Covering a molecule with small reduced density matrices: the valence electrons of GaAl at 6.10 Å

GaAl, with its nuclei 6.10 Å apart along z. We keep 6 electrons in 8 localized ROHF/def2-TZVP orbitals of the triplet, and freeze the other 38. Filled in the mean field: 1 = s(Ga), 2 = s(Al). Half filled: 3 = σ(Ga–Al), 4 = πx(Ga–Al). Empty: 5 = py(Al), 6 = py(Ga), 7 = πx*(Ga–Al), 8 = σ*(Ga–Al).

H = Σ h_pq E_pq + ½ Σ (pq|rs)(E_pq E_rs − δ_qr E_ps), where E_pq = a_p†a_q + b_p†b_q, and a and b annihilate up and down electrons. Our bounds are for this finite model, defined by these rounded integrals, with h_pq = h_qp, (pq|rs) = (qp|rs) = (rs|pq) and all others zero. Repulsion integrals under 2 were replaced by their mean field. All energies are in millihartree.
h11 = −1372, h22 = −1275, h33 = −1009, h44 = −986, h55 = −1023, h66 = −1037, h77 = −1030, h88 = −1043, h12 = −1, h13 = −24, h18 = −32, h23 = −25, h28 = 32, h38 = −8, h47 = −8, h56 = −2
(11|11) = 371, (11|22) = 85, (11|33) = 187, (11|44) = 187, (11|55) = 85, (11|66) = 324, (11|77) = 208, (11|88) = 212, (22|22) = 352, (22|33) = 188, (22|44) = 188, (22|55) = 315, (22|66) = 85, (22|77) = 198, (22|88) = 201, (33|33) = 188, (33|44) = 165, (33|55) = 173, (33|66) = 171, (33|77) = 172, (33|88) = 192, (44|44) = 178, (44|55) = 172, (44|66) = 170, (44|77) = 187, (44|88) = 174, (55|55) = 312, (55|66) = 84, (55|77) = 178, (55|88) = 181, (66|66) = 317, (66|77) = 185, (66|88) = 188, (77|77) = 200, (77|88) = 185, (88|88) = 208
(13|13) = 25, (14|14) = 28, (16|16) = 69, (17|17) = 36, (18|18) = 36, (23|23) = 27, (24|24) = 29, (25|25) = 68, (27|27) = 34, (28|28) = 34, (34|34) = 8, (35|35) = 7, (36|36) = 7, (37|37) = 7, (38|38) = 88, (45|45) = 8, (46|46) = 8, (47|47) = 100, (48|48) = 8, (57|57) = 9, (58|58) = 9, (67|67) = 9, (68|68) = 10, (78|78) = 9
(11|13) = −6, (11|23) = 9, (11|28) = −7, (11|38) = 103, (11|47) = 110, (22|13) = 8, (22|18) = 7, (22|23) = −7, (22|38) = −100, (22|47) = −106, (33|13) = 9, (33|18) = 10, (33|23) = 9, (33|28) = −10, (44|13) = 4, (44|18) = 6, (44|23) = 4, (44|28) = −6, (55|13) = 8, (55|18) = 7, (55|23) = −4, (55|28) = −3, (55|38) = −84, (55|47) = −90, (66|13) = −3, (66|18) = 3, (66|23) = 9, (66|28) = −7, (66|38) = 86, (66|47) = 92, (77|13) = 2, (77|18) = 5, (77|23) = 3, (77|28) = −5, (77|38) = 3, (77|47) = 4, (88|13) = 4, (88|18) = 6, (88|23) = 5, (88|28) = −6, (88|38) = 4, (88|47) = 3
(13|18) = 30, (13|23) = 2, (13|28) = −2, (13|38) = −4, (13|47) = −5, (14|17) = 31, (16|25) = 2, (16|68) = 2, (18|23) = 2, (18|47) = −2, (23|28) = −30, (23|38) = 4, (23|47) = 6, (24|27) = −31, (25|58) = −2, (28|47) = −2, (34|78) = 8, (35|58) = −8, (36|68) = 8, (37|48) = 7, (38|47) = 79, (45|57) = −8, (46|67) = 8

We want to raise a lower bound on the energy E of the lowest triplet by treating small clusters of orbitals exactly. Which clusters should they be, and how much does it matter that they agree where they overlap? The variational 2-RDM (two-electron reduced density matrix) lower bound, or bootstrap, is a semidefinite program. Its unknowns are the one- and two-body moments (expectation values), and it minimizes ⟨H⟩ under conditions that the true state meets. The moments that it finds, the minimizer, need not be those of any state. They can be taken real, and averaged over spin rotations and the changes of orbitals' signs that leave H unchanged. For an open shell, averaging over rotations makes the program smaller but the bound weaker. We start with the sum rules ⟨N⟩ = 6, ⟨E_pq N⟩ = 6⟨E_pq⟩ and ⟨S²⟩ = 2, and with ⟨O†O⟩ ≥ 0 for every O that removes two electrons (the P condition), adds two (Q) or moves one (G). At each step we try several further conditions, and keep the cheapest that gains at least nine tenths as much as the best.

For orbital 1, say, α1 = a1†a1, β1 = b1†b1, α1′ = 1 − α1, n1 = E11, m1 = 2 − n1, q1 = n1 − 1, S1 is its spin, and z1, s1 and d1 project on zero, single and double occupation. A configuration lists the number of electrons in each orbital. The upper bound comes from a trial state, here the lowest triplet eigenvector, at −4763.022. Its main configurations, with their weights rounded down, are 22110000 52.8%, 22000011 27.3%, 22100010 7.2%, 22010001 6.7%, 20112000 1.0%, 02110200 0.65%. Numbers are computed in floating point unless they are called proved. Proved bounds are rounded outwards. Unproved energies and gains can be off by 1 in their last digit, as we round them so that they add up. Working uses the printed numbers, an expectation value given without working uses the unrounded moments, and a 0 may be a small number rounded.

Step 1. P, Q and G give −4775.955, which leaves a gap of 12.933. We show a few of the moments, rounded, in units of 10⁻³. We mostly pick ones that differ a lot from the trial state's, or that a test below depends on.
moment | meaning | trial state | minimizer
n5 | electrons in py(Al) | 40 | 388
z1 | s(Ga) empty | 22 | 36
q4n5 | excess electrons in πx(Ga–Al) times electrons in py(Al) | −15 | −357
S1·S8 | spin correlation of s(Ga) and σ*(Ga–Al) | 0 | 12
S3·S5 | spin correlation of σ(Ga–Al) and py(Al) | 0 | −58
E74 | an electron from πx(Ga–Al) to πx*(Ga–Al) | −346 | −48
E83 | an electron from σ(Ga–Al) to σ*(Ga–Al) | 338 | 199
Against the trial state, the minimizer changes the terms of H that move no electrons by +28.00. Among the others, it saves most on moving an electron from σ(Ga–Al) to σ*(Ga–Al) (−32.34), then an electron from πx(Ga–Al) to πx*(Ga–Al) (−22.04).

Erdahl's T1 condition is ⟨O†O + OO†⟩ ≥ 0 for any sum O of products of three annihilators. The three-body terms cancel. T2 is like T1, but for products of a creator followed by two annihilators. The negative eigenvalues of the whole T1 matrix, over spin orbitals, add up to −458 in those units, with most weight on products of the orbitals 126 (12%), 278 (8%), 257 (8%) and 167 (8%). Those of T2 add up to −1586, led by 2†25 (4%), 3†16 (4%), 2†28 (3%) and 2†27 (3%).

To find the numbered tests, we scan thousands of simple inequalities at the minimizer, and pick a few that it breaks, favouring short ones with a large estimated gain.

(1) An odd number of electrons in σ*(Ga–Al) leaves a net spin. With Y = n8 − 1 and T = 2 S1 − S8, Y + 2Tz is odd, so its square is at least 1, and averaging over rotations gives 3Y² + 4T² ≥ 3.
⟨Y²⟩ = ⟨1 − n8 + 2 d8⟩ = 1000 − 350 + 2(15) = 680
⟨T²⟩ = ⟨3 s1 + ¾ s8 − 4 S1·S8⟩ = 3(3) + ¾(319) − 4(12) ≈ 200
⟨3Y² + 4T² − 3⟩ = 3(680) + 4(200) − 3000 = −160, which is impossible. The trial state gives 5.7.

(2) This tests the amplitude for moving an electron from σ(Ga–Al) to σ*(Ga–Al) with the T2 operators u = b1†a1b8 and v = b1†a1b3, writing (u,v) for ⟨u†v + vu†⟩.
(u,u) = ⟨α1β1′β8 + α1′β1β8′⟩ = ⟨½ m1 − z1 − ⅔ S1·S8⟩ = ½(75) − 36 − ⅔(12) = −6.5, which is already impossible
(v,v) = ⟨α1β1′β3 + α1′β1β3′⟩ = ⟨½ m1 − z1 − ⅔ S1·S3⟩ = ½(75) − 36 − ⅔(0) = 1.5
(u,v) = ⟨−b8†b3α1′ + b8†b3β1′⟩ = ⟨−⅙ E83m1 + ⅓ E81E13⟩ = −⅙(26) + ⅓(−1) ≈ −4.7
For O = 2u + v, (O,O) = 4(−6.5) + 1.5 + 4(−4.7) ≈ −43, which is impossible. The trial state gives 1.4.

We can ask that a few orbitals have a positive reduced density matrix, with only the electron numbers and spins that the other orbitals can complete. Its higher moments are new unknowns, shared with any other condition on those orbitals.
A condition's cost is its number of Lagrange multipliers: one for an equation or inequality, and r(r + 1)/2 for each spin block with r rows, which makes 6304 for P, Q and G. Its least eigenvalue is that of its matrix at the current minimizer, in the moments' units, with a row for each distinct product of operators. Its gain is the rise in the bound when we add it and solve again. A density matrix has a row for each allowed state. Higher moments are chosen to make the least eigenvalue as large as possible, even where kept conditions share them.
We rank the small sets of orbitals by an estimate of their gain, and try the leading ones and a few others. Once we have kept two sets of four orbitals, we rank only sets of three, and try a set of four only if a test points to it or it was a runner-up in the last step.
condition | cost | least eigenvalue | gain
density matrix of {1,8} | 15 | −5.6 | 0.324
density matrix of {1,2,8} | 104 | −1.5 | 0.556
density matrix of {1,3,8} | 104 | −1.9 | 1.022
density matrix of {1,4,6} | 104 | −0.42 | 0.030
density matrix of {1,4,7} | 104 | −1.6 | 0.666
density matrix of {1,3,5,8} | 879 | −0.52 | 1.055
density matrix of {1,3,7,8} | 879 | −0.52 | 1.221
We keep the density matrix of {1,3,7,8}, and the gap falls to 11.712.

T2′ extends T2 by letting each of its two squares add its own single annihilators, on any of the same orbitals, to O. Braces limit O to some orbitals. Doublet or quartet limits O to that spin. An independent density matrix keeps its higher moments to itself, which matters only if it has two or more orbitals in common with another. Three-positivity is ⟨O†O⟩ ≥ 0 for every O with terms of degree one and three, with the three-body moments as new unknowns.
How much of that density matrix was needed? Each of these follows from it, and is tried in its place.
condition | cost | least eigenvalue | gain | part of its gain
T1 on {1,3,7,8} | 220 | −2.4 | 0.023 | 2%
quartet T2 on {1,3,7,8} | 300 | −2.8 | 0.031 | 3%
density matrices of {1,3,7}, {1,3,8}, {1,7,8} and {3,7,8} | 416 | −1.9 | 1.157 | 95%
independent density matrices of {1,3,7}, {1,3,8}, {1,7,8} and {3,7,8} | 416 | – | 1.146 | 94%
T2′ on {1,3,7,8} | 2928 | −22 | 0.873 | 71%
T1 on {1,3,7,8} plus T2′ on {1,3,7,8} | 3148 | – | 0.873 | 71%
three-positivity on {1,3,7,8} | 5732 | −12 | 1.166 | 95%

Step 2. The unit is now 10⁻⁴.
moment | meaning | trial state | minimizer
n5 | electrons in py(Al) | 402 | 3915
z2 | s(Al) empty | 348 | 668
q4n5 | excess electrons in πx(Ga–Al) times electrons in py(Al) | −148 | −3897
S2·S5 | spin correlation of s(Al) and py(Al) | 0 | 243
E83 | an electron from σ(Ga–Al) to σ*(Ga–Al) | 3383 | 1870

(3) The spin of py(Al) can couple to s(Al) only while that holds one electron, and S2·S5 is −¾ in a singlet and ¼ in a triplet. So S2·S5 ≤ ¼ s2.
⟨¼ s2 − S2·S5⟩ = ¼(76) − 243 = −224, which is impossible. The trial state gives 4.3.

condition | cost | least eigenvalue | gain if independent | gain
density matrix of {2,5} | 15 | −112 | – | 0.644
density matrix of {1,2,8} | 104 | −17 | 0.219 | 0.238
density matrix of {1,4,7} | 104 | −13 | 0.721 | 0.723
density matrix of {1,6,7} | 104 | −9.4 | 0.255 | 0.255
density matrix of {2,3,5} | 104 | −28 | – | 0.714
density matrix of {2,5,7} | 104 | −28 | – | 0.944
density matrix of {2,5,8} | 104 | −28 | – | 0.959
density matrix of {2,4,5,7} | 879 | −7.5 | – | 3.841
density matrix of {2,5,7,8} | 879 | −7.6 | 1.206 | 1.207
We keep the density matrix of {2,4,5,7}, and the gap falls to 7.871.

Step 3.
moment | meaning | trial state | minimizer
n5 | electrons in py(Al) | 402 | 1308
n6 | electrons in py(Ga) | 248 | 1163
z1 | s(Ga) empty | 224 | 332
S1·S6 | spin correlation of s(Ga) and py(Ga) | 0 | 86
E83 | an electron from σ(Ga–Al) to σ*(Ga–Al) | 3383 | 19

The negative eigenvalues of T1 add up to −2375, led by 167 (13%), 258 (11%), 168 (11%) and 146 (7%). Those of T2 add up to −10372, led by 2†28 (6%), 2†23 (5%), 1†18 (4%) and 1†14 (3%).

(4) W = S1·S3 − 3 S1·S6 vanishes unless s(Ga) has an unpaired electron. If only orbital 3 has one too, W ≥ −¾, and if only 6 has, W ≥ −¾. If both have, W is −½ in the quartet and ½ ± ½√13 in the doublets. So, rounding down, W ≥ −(11/8) s1.
⟨(11/8) s1 + S1·S3 − 3 S1·S6⟩ = (11/8)(31) + (−8) − 3(86) ≈ −223, which is impossible. The trial state gives 4.9.

condition | cost | least eigenvalue | gain if independent | gain
density matrix of {1,2,6} | 104 | −9.9 | – | 0.270
density matrix of {1,3,6} | 104 | −9.9 | 0.282 | 0.284
density matrix of {1,6,8} | 104 | −10 | 0.298 | 0.309
density matrix of {2,3,8} | 104 | −26 | 1.538 | 1.594
density matrix of {2,5,8} | 104 | −14 | 0.301 | 0.319
density matrix of {2,6,7} | 104 | 0.32 | 0.000 | 0.000
We keep the density matrix of {2,3,8}, and the gap falls to 6.277.

Step 4.
moment | meaning | trial state | minimizer
n5 | electrons in py(Al) | 402 | 2502
z1 | s(Ga) empty | 224 | 325
q4n5 | excess electrons in πx(Ga–Al) times electrons in py(Al) | −148 | −2080
E83 | an electron from σ(Ga–Al) to σ*(Ga–Al) | 3383 | 1867
E74m1 | an electron from πx(Ga–Al) to πx*(Ga–Al), times holes in s(Ga) | 8 | 363
Against the trial state, the minimizer changes the terms of H that move no electrons by +7.49. Among the others, it saves most on moving an electron from σ(Ga–Al) to σ*(Ga–Al) (−11.61), then an electron from πx(Ga–Al) to πx*(Ga–Al) (−7.38), then two electrons from s(Al) to πx(Ga–Al) and πx*(Ga–Al) (−3.50).

(5) This tests the amplitude for moving an electron from πx(Ga–Al) to πx*(Ga–Al) with the T2′ operators u = b1†a1b4, v = α1′a7 and w = β1′a7.
(u,u) = ⟨α1β1′β4 + α1′β1β4′⟩ = ⟨½ m1 − z1 − ⅔ S1·S4⟩ = ½(681) − 325 − ⅔(48) = −16.5, which is already impossible
(v,v) = ⟨α1′α7 + α1′α7′⟩ = ⟨½ m1⟩ = ½(681) = 340.5
(w,w) = ⟨β1′α7 + β1′α7′⟩ = ⟨½ m1⟩ = ½(681) = 340.5
(u,v) = ⟨−a7†b1†b4a1⟩ = ⟨⅙ E74m1 − ⅓ E71E14⟩ = ⅙(363) − ⅓(−3) = 61.5
(u,w) = ⟨a7†b1†b4a1⟩ = ⟨−⅙ E74m1 + ⅓ E71E14⟩ = −⅙(363) + ⅓(−3) = −61.5
(v,w) = ⟨α1′β1′⟩ = ⟨z1⟩ = 325
For O = 2u − v + w, (O,O) = 4(−16.5) + 340.5 + 340.5 − 4(61.5) + 4(−61.5) − 2(325) = −527, which is impossible. The trial state gives 12.9.

condition | cost | least eigenvalue | gain if independent | gain
density matrix of {1,4,6} | 104 | −8.8 | – | 0.266
density matrix of {1,4,7} | 104 | −14 | 0.754 | 0.784
density matrix of {1,5,6} | 104 | −9.5 | – | 0.255
density matrix of {1,6,8} | 104 | −9.0 | 0.271 | 0.282
density matrix of {2,5,8} | 104 | −7.1 | 0.204 | 0.231
density matrix of {3,5,8} | 104 | 0.09 | 0.000 | 0.000
We keep the density matrix of {1,4,7}, and the gap falls to 5.493.

Step 5.
moment | meaning | trial state | minimizer
n5 | electrons in py(Al) | 402 | 3420
z1 | s(Ga) empty | 224 | 299
q4n5 | excess electrons in πx(Ga–Al) times electrons in py(Al) | −148 | −3143
S1·S6 | spin correlation of s(Ga) and py(Ga) | 0 | 75
E83 | an electron from σ(Ga–Al) to σ*(Ga–Al) | 3383 | 2452

The negative eigenvalues of T1 add up to −2753, led by 168 (21%), 167 (9%), 136 (7%) and 138 (6%). Those of T2 add up to −11031, led by 2†12 (6%), 1†12 (5%), 2†28 (5%) and 1†18 (5%).

(6) This tests the spins and occupations of s(Ga), s(Al) and py(Ga) with the T2 operators u = b1†a1b6 and v = b2†a2b6.
(u,u) = ⟨α1β1′β6 + α1′β1β6′⟩ = ⟨½ m1 − z1 − ⅔ S1·S6⟩ = ½(616) − 299 − ⅔(75) = −41, which is already impossible
(v,v) = ⟨α2β2′β6 + α2′β2β6′⟩ = ⟨½ m2 − z2 − ⅔ S2·S6⟩ = ½(915) − 443 − ⅔(43) ≈ −14.2, which is already impossible
(u,v) = ⟨−a1†b2†b1a2⟩ = ⟨⅔ S1·S2⟩ = ⅔(5) ≈ 3.3
For O = 10u − v, (O,O) = 100(−41) + (−14.2) − 20(3.3) ≈ −4180, which is impossible. The trial state gives 233.

condition | cost | least eigenvalue | gain if independent | gain
density matrix of {1,2,6} | 104 | −8.9 | – | 0.559
density matrix of {1,3,6} | 104 | −8.9 | 0.572 | 0.575
density matrix of {1,4,6} | 104 | −8.9 | 0.569 | 0.571
density matrix of {1,6,8} | 104 | −10 | 0.599 | 0.623
density matrix of {2,7,8} | 104 | −0.40 | 0.001 | 0.003
The last addition has raised the gain of the density matrix of {1,4,6} from 0.266 to 0.571. We keep the density matrix of {1,6,8}, and the gap falls to 4.870.

These five additions cost 2070. Leaving out each addition in turn would lose 1.277, 4.574, 1.353, 1.125 and 0.623. For comparison, P, Q and G would leave 8.864 with all of T1 at a cost of 15792, or 2.114 with all of T2′ at a cost of 164856.

For the member of the multiplet with Sz = S, which S₊ annihilates, instead of the average over rotations, P, Q and G alone would cost 18200 and leave an energy gap of 4.558.

For the conditions that we kept, the Lagrange multipliers write H as a constant plus terms with nonnegative expectation values (a sum-of-squares certificate, too long to print). Rounding them and the trial state, checking in exact arithmetic and rounding the result outwards proves −4767.893 ≤ E ≤ −4763.022.
Evaluating the certificate in the trial state shows where the remaining gap is, rounded so as to add up: 1.052 in P, 1.234 in Q, 1.956 in G, 0.168 in the density matrix of {1,3,7,8}, 0.221 in the density matrix of {2,4,5,7}, 0.060 in the density matrix of {2,3,8}, 0.054 in the density matrix of {1,4,7} and 0.125 in the density matrix of {1,6,8}.